Frustrating spins 1 on a 7-site fragment of the triangular lattice

All 7 sites have spin s = 1. H = Σ J Sᵢ·Sⱼ over 7 bonds:
J = 1 on 1–3, 2–6, 3–4, 4–7, 5–6, 5–7
J = x on 4–5
As x rises from 0, bound the first point x* at which the ground state's total spin changes.

Bounds are rounded outwards (lower ones down, upper ones up), and the intercepts and slopes of the states' lines are rounded up. Percentages come from the printed bounds.

Write H = A + xB. For x ≤ 0, Lieb–Mattis applies to the sublattices {1,2,4,5} and {3,6,7}, of spins 4×1 = 4 and 3×1 = 3, so S = 1. Let E be the lowest energy with S = 1, and F that of the other 7 sectors. Certified diagonalization (<0.1 s) gives, at x = 0:
S | multiplets | energy ≥ | slope ⟨B⟩ ≤
0 | 36 | −8.304 | 0.508
1 | 91 | −8.635 | 0.813
2 | 105 | −7.524 | 0.789
3 | 84 | −5.903 | 0.768
4 | 49 | −3.748 | 0.843
The 3 sectors left out have energy ≥ −1.075.

Split B into solvable pieces:
  S₄·S₅ ≥ −1×(1 + 1) = −2
So B ≥ −2. By Weyl, F ≥ −8.304 − 2x while E's state at x = 0 gives E ≤ −8.634 + 0.813x, so x* ≥ 0.33/2.813 ≥ 0.117.

E and F are concave, so they lie above their chords and below their states' lines ⟨A⟩ + x⟨B⟩. The spin holds while one of E's lines is under F's chords, and has changed once one of F's lines is under E's chords. A coarse scan first finds the spin changed at x = 1, so start there.
x = 1: E ≥ −8.028 with line −8.187 + 0.16x, and F ≥ −8.336 (S = 0) with line −7.69 − 0.645x.
  −8.634 + 0.813x minus F's chord is −0.33 at 0 and 0.515 at 1, so x* ≥ 1×0.33/0.845 ≥ 0.39.
  −7.69 − 0.645x minus E's chord is 0.945 at 0 and −0.307 at 1, so x* ≤ 1×0.945/1.252 ≤ 0.76.
x = 0.5: E ≥ −8.263 with line −8.589 + 0.655x, and F ≥ −8.165 (S = 0) with line −8.16 − 0.008x.
  [0, 0.5] is safe: at worst, at 0.5, −8.261 < −8.165.
  −8.589 + 0.655x minus F's chord is −0.0965 at 0.5 and 0.402 at 1, so x* ≥ 0.5 + 0.5×0.0965/0.4985 ≥ 0.59.
  −8.16 − 0.008x minus E's chord is 0.099 at 0.5 and −0.14 at 1, so x* ≤ 0.5 + 0.5×0.099/0.239 ≤ 0.71.
x = 0.75: E ≥ −8.117 with line −8.488 + 0.496x, and F ≥ −8.21 (S = 0) with line −7.947 − 0.35x.
  −8.589 + 0.655x minus F's chord is −0.0965 at 0.5 and 0.11225 at 0.75, so x* ≥ 0.5 + 0.25×0.0965/0.20875 ≥ 0.615.
  −7.947 − 0.35x minus E's chord is 0.141 at 0.5 and −0.0925 at 0.75, so x* ≤ 0.5 + 0.25×0.141/0.2335 ≤ 0.651.
x = 0.63: E ≥ −8.182 with line −8.548 + 0.584x, and F ≥ −8.178 (S = 0) with line −8.059 − 0.186x.
  [0.5, 0.63] is safe: at worst, at 0.63, −8.180 < −8.178.
  −8.548 + 0.584x minus F's chord is −0.00208 at 0.63 and 0.1 at 0.75, so x* ≥ 0.63 + 0.12×0.00208/0.10208 ≥ 0.6324.
  −8.059 − 0.186x minus E's chord is 0.00582 at 0.63 and −0.0815 at 0.75, so x* ≤ 0.63 + 0.12×0.00582/0.08732 ≤ 0.6380.
x = 0.64: E ≥ −8.1758 with line −8.5448 + 0.5768x, and F ≥ −8.1794 (S = 0) with line −8.0508 − 0.2007x.
  −8.5448 + 0.5768x minus F's chord is −0.003416 at 0.63 and 0.003752 at 0.64, so x* ≥ 0.63 + 0.01×0.003416/0.007168 ≥ 0.6347.
  −8.0508 − 0.2007x minus E's chord is 0.004759 at 0.63 and −0.003448 at 0.64, so x* ≤ 0.63 + 0.01×0.004759/0.008207 ≤ 0.6358.

So 0.6347 ≤ x* ≤ 0.6358. The width is 0.17% of the lower end, and Weyl's bound reached 18% of that end. To first order in x, S = 0 would cross at (−8.304 + 8.635)/(0.813 − 0.508) ≈ 1.09. Classical spins start to cant near 0.500. Further diagonalization finds a ground state with S = 0 at x = 0.638, 1, 1.5 and 2; S = 1 at x = 3, 5 and 10.